Ground state of 3 logarithmic charges on the interval (0, 1) beside 2 fixed charges

3 classical unit charges move on the interval (0, 1), with the pair energy −ln|x − x′|. Each also has the energy U(x) = −(1/2) ln|x| − 5 ln|x − 1|, from a charge 1/2 fixed at 0 and a charge 5 fixed at 1. Find the lowest energy E₀, and how close small clusters come to it from below.

Bounds are rounded outwards (lower ones down, upper ones up). Gaps come from the printed bounds.

With the order fixed, every term is convex, so the energy lies above its tangent plane and a stationary point is that sector's minimum. Following Stieltjes, let y = Π(x − x_i). The force on x_i from the other mobile charges is y″/(2y′), and must equal U′ = −(1/2)/x − 5/(x − 1). So (x² − x)y″ + (11x − 1)y′ vanishes at all 3 zeros of y, and is a multiple of y. The leading power fixes the factor as 39.

The operator acts as x ↦ 11x − 1, x² ↦ 24x² − 4x, x³ ↦ 39x³ − 9x². Matching powers from the top, each coefficient is the one before times −3/5, −1/7, −1/39, so y is proportional to the shifted Jacobi polynomial 455x³ − 273x² + 39x − 1, with zeros at 0.033, 0.168, 0.399.

The energy needs only symmetric functions. The discriminant Π(x_i − x_j)² is 2⁴·3³·5⁻⁴·7⁻³·11·13⁻², while |y(0)| = 5⁻¹·7⁻¹·13⁻¹ and |y(1)| = 2²·7⁻¹·11·13⁻¹. So
E₀ = −12 ln 2 − 1.5 ln 3 + 2.5 ln 5 + 7 ln 7 − 5.5 ln 11 + 6.5 ln 13,
which lies between 11.163028 and 11.163029.

Cluster bounds, for comparison. Averaging over all subsets of m charges, E is 6/(m(m − 1)) times the mean energy of a subset in the weaker field tU, with t = (m − 1)/2. The same equation gives a subset's minimum. The last column is the gap per pair, relative to the unit coupling.
m | t | polynomial | best positions | minimum | factor | lower bound | gap
2 | 1/2 | 65x² − 26x + 1 | 0.043, 0.357 | 3.41641 | 3 | 10.249 | 30%